He₄⁷⁺ as a zigzag: a lower bound from the local energy of a combination of Slater functions

An electron moves around these fixed nuclei, with positions (x, y, z) in bohr:
  1: charge 2 at (1, 0.344, 0)
  2: charge 2 at (0.4, −0.2, 0)
  3: charge 2 at (−0.4, 0.2, 0)
  4: charge 2 at (−1, −0.344, 0)
E is the ground-state energy. In atomic units, without the constant repulsion between the nuclei, H = −∇²/2 + V, where V is the sum over the nuclei of −(charge)/(distance from the nucleus). Write Δ for ∇².
A variational calculation with many Gaussians gives E ≈ −8.592 (computed). The task is to prove a lower bound without a basis set.

Terms that are alike share a coefficient, and are written as sums:
  Σ is over all the nuclei
  Σ_A is over nuclei 1 and 4
  Σ_B is over nuclei 2 and 3
  Σ_K is over the pairs (1, 2) and (4, 3), 0.81 apart
  Σ_L is over the pair (2, 3), 0.89 apart
Inside a sum, a is the electron's distance from the first nucleus and b from the second. So |∇a| = 1 and Δa = 2/a, and c = ∇a·∇b is the cosine of the angle between the directions to the two nuclei. Also r² = x² + y² + z².

For a positive function P, which may have cusps but no kink across a surface, the local energy of φ = P is
  W = Hφ/φ = V − ΔP/(2P).
For any state ψ, integration by parts gives ⟨ψ|H − W|ψ⟩ = ∫|∇ψ − ψ∇φ/φ|²/2 ≥ 0, so E ≥ inf W (Barta's inequality). If P is a linear combination of fixed functions, W ≥ a given bound is one linear constraint on the coefficients for each point, so the best bound comes from linear programs, and needs no integrals. Only a few constraints are active. Adding a multiple of f to P changes W at the rate ((V − W)f − Δf/2)/P. The sum of these rates, weighted by the active constraints' Lagrange multipliers, is the rate at which the best bound starts to change, so it gives the coefficient's sign. The exception is an f that outgrows P far away, as a negative coefficient would then make P negative. Limits are for ε → 0⁺. Where W diverges, the constraint is that its leading coefficient is not negative, and the rates are those of that coefficient. The rates use the printed coefficients. Multipliers and optimized values are only computed. The multipliers add up to 1, apart from those where W diverges, and negligible ones are left out. “Proved” means that P > 0 and W ≥ the bound were verified for all configurations by interval arithmetic on boxes, with 1/r as a coordinate far away, and with each pole bounded through its coefficient. Proved bounds are rounded down, and the gaps and their percentages come from the bounds and E as printed.

Far away, W tends to −k²/2 if P falls off as exp(−kr), so the bound can only approach E if k ≤ √(−2E) ≈ 4.15. Start with equal orbitals on all the nuclei, P = Σ(exp(−3.5a)). At a nucleus, W has a pole with coefficient 3.5/P minus the charge. For one nucleus of each kind:
  nucleus 1: P ≈ 1.067, coefficient 1.280
  nucleus 2: P ≈ 1.110, coefficient 1.153
No pole is negative, and E ≥ −11.6 is proved, which leaves a gap of 3.0 to the computed E. W is lowest at (0, 0, 0), 0.45 from nuclei 2 and 3, which is constraint (1).

Each new term comes from a scan of simple ones, with exponents and constants sized from the variational calculation. Every candidate in turn is added, with all the coefficients roughly optimized, and is set aside if that fails or makes them very large. One of the rest is picked by how close its bound comes to the computed E, with a penalty for a long formula. The other candidates shown are sampled afterwards, favouring those that gain, but leaving out any that beat it or nearly tie. Pairs of the candidates shown are tried too, though some may be skipped. A pair is kept only if it looks clearly better than those tried that include the term picked and have no tiny coefficient. The search also tries dropping a term that it added earlier. These tries are reported only when they are adopted.

Round 1. About 80 candidates are tried for a term βf, including these:
  f = Σ_L(ab exp(−1.75a − 1.75b)), Δf = Σ_L((2a/b + 2b/a − 3.5a(2 + c) − 3.5b(2 + c) + 2c + 6.125ab(1 + c)) exp(−1.75a − 1.75b)). It outgrows P far away, so β ≥ 0.
  f = Σ_L(b exp(−3.5a) + a exp(−3.5b)), Δf = Σ_L((2/b − 7b/a + 12.25b − 7c) exp(−3.5a) + (2/a − 7a/b + 12.25a − 7c) exp(−3.5b)). It outgrows P far away, so β ≥ 0.
  f = Σ_L((a + b) exp(−1.75a − 1.75b)), Δf = Σ_L((2/a − 3.5(a + b)/a + 2/b − 3.5(a + b)/b − 7(1 + c) + 6.125(1 + c)(a + b)) exp(−1.75a − 1.75b)). It outgrows P far away, so β ≥ 0.
  f = Σ_K(a² exp(−3.5b)), Δf = Σ_K((6 − 7a²/b + 12.25a² − 14ac) exp(−3.5b)). It outgrows P far away, so β ≥ 0.
  f = Σ_B(a² exp(−6a)), Δf = Σ_B((6 − 36a + 36a²) exp(−6a)).
  f = exp(−3.5√(1 + r²)), Δf = (12.25r²/(1 + r²) + 3.5r²/((1 + r²)√(1 + r²)) − 10.5/√(1 + r²)) exp(−3.5√(1 + r²)).
With all the coefficients optimized again:
  f | rate at (1) | best β | bound
  Σ_L(ab exp(−1.75a − 1.75b)) | 0.14 | 3.7 | −11.11
  Σ_L(b exp(−3.5a) + a exp(−3.5b)) | −4.9 | no gain (meaning under about 1% of what is left to gain)
  Σ_L((a + b) exp(−1.75a − 1.75b)) | 0.64 | 3.5 | −10.58
  Σ_K(a² exp(−3.5b)) | 2.4 | 0.11 | −11.26
  Σ_B(a² exp(−6a)) | 0.35 | 6.8 | −10.31
  exp(−3.5√(1 + r²)) | 0.26 | 8.7 | −10.71
Keep Σ_B(a² exp(−6a)), so that P = Σ(exp(−3.5a)) + β Σ_B(a² exp(−6a)).
With β = 6.8, E ≥ −10.34 is proved, which leaves a gap of 1.7.
At the optimum, the active constraints are:
  (1) (−0.38, −0.49, 0), 0.64 from nucleus 4: multiplier 0.92
  (2) (−0.33, 0.08, 0), 0.14 from nucleus 3: multiplier 0.08

Round 2. About 80 candidates are tried for a term γf, including these:
  f = Σ_K(ab exp(−1.75a − 1.75b)), Δf = Σ_K((2a/b + 2b/a − 3.5a(2 + c) − 3.5b(2 + c) + 2c + 6.125ab(1 + c)) exp(−1.75a − 1.75b)). It outgrows P far away, so γ ≥ 0.
  f = Σ_K((a − b) exp(−3.5a)), Δf = Σ_K((2/a − 2/b − 14 + 7b/a + 12.25a − 12.25b + 7c) exp(−3.5a)).
  f = Σ_A(exp(−3.5a)), Δf = Σ_A((12.25 − 7/a) exp(−3.5a)).
  f = Σ_B(a exp(−3.5a)), Δf = Σ_B((2/a − 14 + 12.25a) exp(−3.5a)). It outgrows P far away, so γ ≥ 0.
  f = x² exp(−6√(0.3 + r²)), Δf = (2 + 36r²x²/(0.3 + r²) + 6r²x²/((0.3 + r²)√(0.3 + r²)) − 42x²/√(0.3 + r²)) exp(−6√(0.3 + r²)).
  f = Σ_L(exp(−3.5b)/(2 + a) + exp(−3.5a)/(2 + b)), Δf = Σ_L((−7/(a(2 + b)) + 12.25/(2 + b) − 2/(b(2 + b)²) + 7c/(2 + b)² + 2/(2 + b)³) exp(−3.5a) + (−7/(b(2 + a)) + 12.25/(2 + a) − 2/(a(2 + a)²) + 7c/(2 + a)² + 2/(2 + a)³) exp(−3.5b)).
With all the coefficients optimized again:
  f | rates at (1), (2) | weighted sum | best γ | bound
  Σ_K(ab exp(−1.75a − 1.75b)) | 0.53, −1.2 | 0.39 | 0.58 | −10.19
  Σ_K((a − b) exp(−3.5a)) | 0.77, 0.038 | 0.71 | 0.59 | −9.97
  Σ_A(exp(−3.5a)) | −0.037, −1.1 | −0.12 | no gain
  Σ_B(a exp(−3.5a)) | 0.66, −2.4 | 0.42 | 0.72 | −10.15
  x² exp(−6√(0.3 + r²)) | 0.021, 0.017 | 0.021 | 7.1 | −10.20
  Σ_L(exp(−3.5b)/(2 + a) + exp(−3.5a)/(2 + b)) | −0.13, 2.3 | 0.064 | no gain
Keep Σ_K((a − b) exp(−3.5a)), so that P = Σ(exp(−3.5a)) + β Σ_B(a² exp(−6a)) + γ Σ_K((a − b) exp(−3.5a)).
With γ = 0.58 and β = 6, E ≥ −9.99 is proved, which leaves a gap of 1.4.

Round 3. About 80 candidates are tried for a term δf, including these:
  f = Σ_L(exp(−2.8a − 0.7b) + exp(−0.7a − 2.8b)), Δf = Σ_L((−5.6/a − 1.4/b + 0.49(17 + 8c)) exp(−2.8a − 0.7b) + (−1.4/a − 5.6/b + 0.49(17 + 8c)) exp(−0.7a − 2.8b)).
  f = exp(−3.5√(1 + r²)).
  f = exp(−3.5√(0.3 + r²)), Δf = (12.25r²/(0.3 + r²) + 3.5r²/((0.3 + r²)√(0.3 + r²)) − 10.5/√(0.3 + r²)) exp(−3.5√(0.3 + r²)).
  f = Σ_L(ab exp(−3a − 3b)), Δf = Σ_L((2a/b + 2b/a − 6a(2 + c) − 6b(2 + c) + 2c + 18ab(1 + c)) exp(−3a − 3b)).
With all the coefficients optimized again:
  f | best δ | bound
  Σ_L(exp(−2.8a − 0.7b) + exp(−0.7a − 2.8b)) | 0.66 | −9.87
  exp(−3.5√(1 + r²)) | 5.9 | −9.80
  exp(−3.5√(0.3 + r²)) | 2.2 | −9.47
  Σ_L(ab exp(−3a − 3b)) | 6.9 | −9.79
Keep exp(−3.5√(0.3 + r²)), so that P = Σ(exp(−3.5a)) + β Σ_B(a² exp(−6a)) + γ Σ_K((a − b) exp(−3.5a)) + δ exp(−3.5√(0.3 + r²)).
With δ = 2.3, γ = 0.57 and β = 2.6, E ≥ −9.48 is proved, which leaves a gap of 0.89.
At the optimum, the active constraints are:
  (1) (0.48, 0.34, 0), 0.52 from nucleus 1: multiplier 0.85
  (2) (0.38, −0.01, 0), 0.19 from nucleus 2: multiplier 0.15
  (3) (ε − 1, −0.344, 0), on nucleus 4: the coefficient of 1/ε in W, multiplier 0.3

Round 4. So far k = 3.5. Try other values in P = Σ(exp(−ka)) + β Σ_B(a² exp(−6a)) + γ Σ_K((a − b) exp(−ka)) + δ exp(−k√(0.3 + r²)), optimizing the coefficients for each:
  k = 2.9: −9.92
  k = 3.3: −9.52
  k = 3.5: −9.47
  k = 3.6: −9.50
  k = 3.8: −9.67
  k = 4.1: −10.16
So k stays at 3.5.

Round 5. About 80 candidates are tried for a term ηf, including these:
  f = Σ_L((a − b)² exp(−1.75a − 1.75b)), Δf = Σ_L((4(a − b)/a − 3.5(a − b)²/a − 4(a − b)/b − 3.5(a − b)²/b + 4(1 − c) + 6.125(1 + c)(a − b)²) exp(−1.75a − 1.75b)).
  f = Σ_K((b − a) exp(−3.5b)), Δf = Σ_K((−2/a + 2/b − 14 + 7a/b − 12.25a + 12.25b + 7c) exp(−3.5b)).
  f = Σ_K(exp(−1.75a − 1.75b)), Δf = Σ_K((−3.5/a − 3.5/b + 6.125(1 + c)) exp(−1.75a − 1.75b)).
  f = x² exp(−6√(0.3 + r²)).
  f = exp(−3.5√(1 + r²)).
With all the coefficients optimized again:
  f | rates at (1), (2), (3) | weighted sum | best η | bound
  Σ_L((a − b)² exp(−1.75a − 1.75b)) | −0.14, 0.52, −0.023 | −0.048 | no gain
  Σ_K((b − a) exp(−3.5b)) | 1.3, −0.34, −0.040 | 1.0 | 0.25 | −9.28
  Σ_K(exp(−1.75a − 1.75b)) | 0.62, 0.24, −0.10 | 0.53 | 0.98 | −9.20
  x² exp(−6√(0.3 + r²)) | 0.030, 0.027, −0.0024 | 0.029 | 30 | −9.10
  exp(−3.5√(1 + r²)) | 0.034, −0.093, −0.019 | 0.0093 | no gain
Keep x² exp(−6√(0.3 + r²)), so that P = Σ(exp(−3.5a)) + β Σ_B(a² exp(−6a)) + γ Σ_K((a − b) exp(−3.5a)) + δ exp(−3.5√(0.3 + r²)) + ηx² exp(−6√(0.3 + r²)).
With η = 30, δ = 3.8, γ = 0.53 and β = 0.7, E ≥ −9.11 is proved, which leaves a gap of 0.52.

Round 6. About 80 candidates are tried for a term ζf, including these:
  f = Σ_A(a exp(−6a)), Δf = Σ_A((2/a − 24 + 36a) exp(−6a)).
  f = z² exp(−3.5√(0.3 + r²))/(0.3 + r²), Δf = (2/(0.3 + r²) − 24.5z²/((0.3 + r²)√(0.3 + r²)) − 14z²/(0.3 + r²)² + 12.25r²z²/(0.3 + r²)² + 17.5r²z²/((0.3 + r²)²√(0.3 + r²)) + 8r²z²/(0.3 + r²)³) exp(−3.5√(0.3 + r²)).
  f = Σ_K((a − b)² exp(−1.75a − 1.75b)), Δf = Σ_K((4(a − b)/a − 3.5(a − b)²/a − 4(a − b)/b − 3.5(a − b)²/b + 4(1 − c) + 6.125(1 + c)(a − b)²) exp(−1.75a − 1.75b)).
  f = Σ_K(exp(−1.75a − 1.75b)).
  f = Σ_K((a² − b²) exp(−6a)), Δf = Σ_K((−36a + 12b²/a + 36a² − 36b² + 24bc) exp(−6a)).
With all the coefficients optimized again:
  f | best ζ | bound
  Σ_A(a exp(−6a)) | −0.072 | −9.09
  z² exp(−3.5√(0.3 + r²))/(0.3 + r²) | −0.22 | −9.07
  Σ_K((a − b)² exp(−1.75a − 1.75b)) | −0.59 | −9.01
  Σ_K(exp(−1.75a − 1.75b)) | 0.34 | −9.02
  Σ_K((a² − b²) exp(−6a)) | −0.12 | −9.05
Keep Σ_K((a − b)² exp(−1.75a − 1.75b)), so that P = Σ(exp(−3.5a)) + β Σ_B(a² exp(−6a)) + γ Σ_K((a − b) exp(−3.5a)) + δ exp(−3.5√(0.3 + r²)) + ηx² exp(−6√(0.3 + r²)) + ζ Σ_K((a − b)² exp(−1.75a − 1.75b)).
With ζ = −0.6, η = 17, δ = 3.7, γ = 0.46 and β = −0.8, E ≥ −9.02 is proved, which leaves a gap of 0.43.

In all, P = Σ(exp(−3.5a)) − 0.8 Σ_B(a² exp(−6a)) + 0.46 Σ_K((a − b) exp(−3.5a)) + 3.7 exp(−3.5√(0.3 + r²)) + 17x² exp(−6√(0.3 + r²)) − 0.6 Σ_K((a − b)² exp(−1.75a − 1.75b))
gives E ≥ −9.02. The gap is 5.0% of the binding energy, −E.